Weighted Anderson clusters for the spin-(½, 1, 1) Heisenberg diamond chain

Each cell n ∈ ℤ has spins aₙ, bₙ and cₙ of lengths ½, 1 and 1 (ħ = 1), and

H = Σₙ [aₙ·bₙ + aₙ·cₙ + bₙ·aₙ₊₁ + cₙ·aₙ₊₁ + 0.75 bₙ·cₙ].

Bound the ground-state energy per cell, e, by sharing each coupling among its copies in a finite cluster, equally and then optimally.

Gaps come from the printed, rounded bounds.

If the translates of K add up to H, then e is at least K's lowest level. All bounds are verified and rounded outwards. On the consecutive sites a₁, b₁, c₁, a₂ (written a₁…a₂), equal shares give

K = a₁·b₁ + a₁·c₁ + b₁·a₂ + c₁·a₂ + (3/4) b₁·c₁.

For total spin 0, with a₁ + b₁ of length ½ or 3/2, the matrix is [[−7/3, −5√2/12], [−5√2/12, −23/12]]. The sectors of K begin at −2.75 for total spin 0 (2 multiplets), −2.25 for 1 (4), −0.25 for 2 (3) and 2.75 for 3 (1). So e ≥ −2.75.

On a₁…b₂, equal shares give

K = (1/2) (a₁·b₁ + a₂·b₂) + a₁·c₁ + b₁·a₂ + c₁·a₂ + (3/4) b₁·c₁.

The sectors of K begin at −2.287 for total spin 0 (4 multiplets), −2.756 for 1 (9), −2.194 for 2 (8), −0.352 for 3 (4) and 2.75 for 4 (1). So e ≥ −2.756.

The lowest multiplet has ⟨a₁·b₁⟩ = 0.05 and ⟨a₂·b₂⟩ = −0.56. To first order, moving part of a positive coupling to a copy with a higher mean raises the level. Optimizing and rounding gives

K = 0.75 a₁·b₁ + 0.25 a₂·b₂ + a₁·c₁ + b₁·a₂ + c₁·a₂ + 0.75 b₁·c₁.

The sectors of K begin at −2 for total spin 0, −2.6822 for 1, −2.168 for 2, −0.234 for 3 and 2.75 for 4. So e ≥ −2.683.

Matrix-product states of bond dimension χ give e ≤ −1.998 (χ = 2), −2.154 (χ = 4) and −2.204 (χ = 8 to 48). For 10 of the 17 clusters tried, picked by their results, the table has the lower bound with equal shares, that level's total spin, and the bound with optimized shares. A gap is the distance to −2.204 as a fraction of |e| ≈ 2.204.

cluster | spins | states | equal shares | total spin | gap | optimized | gap | time
a₁…a₂ | 4 | 36 | −2.75 | 0 | 25% | −2.75 | 25% | 0.01 s
b₁…c₂ | 5 | 162 | −2.25 | 3/2 | 2.1% | −2.25 | 2.1% | 0.02 s
a₁…c₂ | 6 | 324 | −2.625 | degenerate | 19% | −2.25 | 2.1% | 0.03 s
b₁…a₃ | 6 | 324 | −2.625 | degenerate | 19% | −2.25 | 2.1% | 0.03 s
c₁…b₃ | 6 | 324 | −2.984 | 0 | 35% | −2.665 | 21% | 0.04 s
b₁…b₃ | 7 | 972 | −2.743 | 1 | 24% | −2.250 | 2.1% | 0.1 s
b₁…c₃ | 8 | 2916 | −2.25001 | degenerate | 2.1% | −2.227 | 1.0% | 0.3 s
a₁…c₃ | 9 | 5832 | −2.423 | ½ | 9.9% | −2.226 | 1.0% | 0.5 s
b₁…b₄ | 10 | 17496 | −2.503 | 3/2 | 14% | −2.226 | 1.0% | 5 s
c₁…c₄ | 10 | 17496 | −2.503 | 3/2 | 14% | −2.226 | 1.0% | 5 s

So −2.226 ≤ e ≤ −2.204. The lower bound comes from the row a₁…c₃, by a separate certificate that is not printed. The cluster c₁…b₃, which cuts a₁·c₁, b₁·a₂, b₁·c₁ on the left and a₃·c₃, b₃·a₄, b₃·c₃ on the right, leaves an optimized gap of 0.461, which is 10 times the 0.046 of a₁…c₂, which cuts b₀·a₁, c₀·a₁ on the left and b₂·a₃, c₂·a₃ on the right. On b₁…c₃ optimizing gains 0.02301. With the rest kept equal, reweighting aₙ·bₙ, aₙ·cₙ, bₙ·aₙ₊₁ and cₙ·aₙ₊₁ alone recovers 84% of the unrounded gain; bₙ·cₙ alone, 91% (separate gains need not add up).

On c₁…c₄, the rounded shares below, listed from left to right, prove e ≥ −2.227. This cluster's −2.226 in the table above uses the shares before rounding. At the optimum, some state of the lowest level gives all copies of a term one mean. The means are uncertified.

term | copies' means at equal shares | new shares | common mean at the optimum | trial state
aₙ·bₙ | −0.24, −0.13, 0.00 | 0.02, 0.53, 0.45 | −0.367 | −0.364
aₙ·cₙ | −0.42, −0.39, 0.00 | 0.02, 0.53, 0.45 | −0.367 | −0.364
bₙ·aₙ₊₁ | −0.67, −0.87 | 0.48, 0.52 | −0.371 | −0.364
cₙ·aₙ₊₁ | −0.78, −0.11, −0.02 | 0, 0.48, 0.52 | −0.370 | −0.364
bₙ·cₙ | −1.02, −1.10, −2.00 | 0.13, 0.51, 0.11 | −1.000 | −1.000

Periodic rings have the uncertified energies per cell −2.2500 for 2 cells (below [−2.226, −2.204]) and −2.2125 for 3 (inside).

With coupling J on bₙ·cₙ, the cluster a₁…b₂ has these rounded best shares. The upper bounds use χ ≤ 16.

J | equal-share bound | shares of aₙ·bₙ | e ≥ | e ≤
0.375 | −2.494 | 0.5, 0.5 | −2.494 | −2.099
1.125 | −3.210 | 0.75, 0.25 | −3.073 | −2.687
1.5 | −3.753 | 0.9, 0.1 | −3.466 | −3.24999
2.25 | −5.103 | 1, 0 | −4.5 | −4.499999